A particle in a polyomino of 17 squares

· · · A · · ·
· · · B C D E
· F G H I J ·
· K L · M N O
P Q · · · · ·

A to Q are unit squares. Bound the lowest eigenvalue λ of the continuum −∇² in the lettered region, with ψ = 0 on its walls. Which shared edges matter most to the lower bound?

Bounds are rounded outwards (lower ones down, upper ones up). Gaps and losses come from the printed bounds.

Enlarging the region lowers λ, so the enclosing 7×5 box gives λ ≥ π²(1/49 + 1/25) ≥ 0.5962. Rounding it into a disc of the same area 17 also lowers it (Faber–Krahn), so λ ≥ 2.4048²π/17 ≥ 1.068. Along a wall-to-wall chord of length ℓ, the kinetic energy is at least π²/ℓ² per unit probability. Summed over the axis-parallel chords through a point, 1/ℓ² is 1/25 + 1/9 = 34/225 in F, H, I and J; 1/16 + 1/9 = 25/144 in B, C and D; 1/9 + 1/9 = 2/9 in M and N; 1/25 + 1/4 = 29/100 in G; 1/9 + 1/4 = 13/36 in K and Q; 1/4 + 1/4 = 1/2 in L; and no less in A, E, O and P. So λ ≥ 34π²/225 ≥ 1.491.

The inscribed 3×2 rectangle BCDHIJ gives λ ≤ 13π²/36 ≤ 3.565. A better trial state mixes the normalized ground states of three rectangles, each extended by zero: u₁ on BCDHIJ (3×2, level 3.565), u₂ on CDIJMN (2×3, level 3.565) and u₃ on FGHIJ (5×1, level 10.27). Where they overlap, (∫uᵢuⱼ, ∫∇uᵢ·∇uⱼ) is (0.656, 1.44) for u₁u₂; (0.439, 1.26) for u₁u₃; (0.326, 0.487) for u₂u₃. These are rounded to the safe side, and ψ = 10u₁ + 10u₂ + u₃ has ∫ψ² ≥ 347.5 and ∫|∇ψ|² ≤ 1046.21, so λ ≤ 3.011.

Hersch's method gives each shared edge its own number p, and adds p∫ψ² over that edge to the energy on one side and −p∫ψ² on the other, which changes nothing in total. Each square then separates into intervals with these Robin coefficients at their ends (∞ at walls), and λ is at least the lowest square's level. The table gives each interval's two coefficients and its ground state, with rounded constants and coordinates measured within the square, and adds up the exact levels, each rounded down.

square | x ends: ground state | y ends: ground state | level ≥
A | (∞, ∞): sin(πx) | (−2.75, ∞): sinh(2.73(1−y)) | 9.869 − 7.435 = 2.434
B | (∞, −0.27): sin(1.38x) | (−0.49, 2.75): sin(0.716(1−y) + 0.25) | 1.896 + 0.512 = 2.408
C | (0.27, 0.47): cos(0.830x − 0.31) | (−0.35, ∞): sin(1.31(1−y)) | 0.688 + 1.715 = 2.403
D | (−0.47, 2.75): sin(0.743(1−x) + 0.26) | (−0.29, ∞): sin(1.36(1−y)) | 0.551 + 1.851 = 2.402
E | (−2.75, ∞): sinh(2.73(1−x)) | (∞, ∞): sin(πy) | −7.435 + 9.869 = 2.434
F | (∞, −0.75): sin(0.845x) | (−0.36, ∞): sin(1.30(1−y)) | 0.713 + 1.692 = 2.405
G | (0.75, −1.43): cosh(1.48x + 0.56) | (1.4, ∞): sin(2.15(1−y)) | −2.189 + 4.615 = 2.426
H | (1.43, −1.03): sinh(0.976x + 0.83) | (∞, 0.49): sin(1.83y) | −0.954 + 3.356 = 2.402
I | (1.03, 0.34): cos(1.07x − 0.77) | (1.2, 0.35): cos(1.12y − 0.82) | 1.149 + 1.258 = 2.407
J | (−0.34, ∞): sin(1.32(1−x)) | (0.42, 0.29): cos(0.816y − 0.48) | 1.738 + 0.666 = 2.404
K | (∞, −0.72): sin(0.891x) | (1.95, 0.36): sin(1.27y + 0.58) | 0.794 + 1.612 = 2.406
L | (0.72, ∞): sin(1.93(1−x)) | (∞, −1.4): sinh(1.14y) | 3.717 − 1.301 = 2.416
M | (∞, 0.31): sin(1.75x) | (∞, −1.2): sinh(0.790y) | 3.050 − 0.625 = 2.425
N | (−0.31, 2.75): sin(0.923(1−x) + 0.32) | (∞, −0.42): sin(1.25y) | 0.851 + 1.551 = 2.402
O | (−2.75, ∞): sinh(2.73(1−x)) | (∞, ∞): sin(πy) | −7.435 + 9.869 = 2.434
P | (∞, −2.75): sinh(2.73x) | (∞, ∞): sin(πy) | −7.435 + 9.869 = 2.434
Q | (2.75, ∞): sin(2.42(1−x)) | (∞, −1.95): sinh(1.86y) | 5.856 − 3.450 = 2.406

Hence λ ≥ 2.402, set by D, H and N. Subdividing tightens this. Each row below uses the optimal p on its grid for the lower bound, and Rayleigh–Ritz with piecewise biquadratic functions for the upper one. Graded parts grow as 1:3:5:… from both ends.

parts per side | numbers p | functions | lower | upper | gap/upper | time
1 | 20 | 41 | 2.407 | 2.642 | 8.9% | 6 ms
2 equal | 108 | 217 | 2.490 | 2.611 | 4.6% | 20 ms
4 equal | 488 | 977 | 2.544 | 2.601 | 2.2% | 50 ms
8 equal | 2064 | 4129 | 2.571 | 2.597 | 1.0% | 0.2 s
8 graded | 2064 | 4129 | 2.582 | 2.595 | 0.50% | 0.2 s
16 graded | 8480 | 16961 | 2.5906 | 2.5943 | 0.14% | 1.0 s

The certificate's 2.402 closes 83% of the gap between the chords' 1.491 and the upper bound 2.5943.

The undivided squares give 2.407 with optimal p. Here one edge at a time is held at p = 0, a plain Neumann cut, and the others are re-optimized.

edge | size of its best p | λ ≥ | loss
I–M | 1.21 | 2.087 | 0.320
H–I | 1.03 | 2.131 | 0.276
A–B | 2.75 | 2.307 | 0.100
D–E | 2.75 | 2.310 | 0.097
N–O | 2.75 | 2.317 | 0.090
C–I | 0.35 | 2.333 | 0.074
I–J | 0.33 | 2.339 | 0.068
G–H | 1.44 | 2.351 | 0.056
B–H | 0.49 | 2.360 | 0.047
C–D | 0.47 | 2.371 | 0.036
J–N | 0.41 | 2.376 | 0.031
G–L | 1.40 | 2.386 | 0.021
D–J | 0.29 | 2.390 | 0.017
B–C | 0.27 | 2.391 | 0.016

No other edge costs more than the last row. The largest p, 2.75 at A–B (tied with three others), isn't the most needed: its two squares hold 5.8% of the best trial state, and those of I–M hold 40%.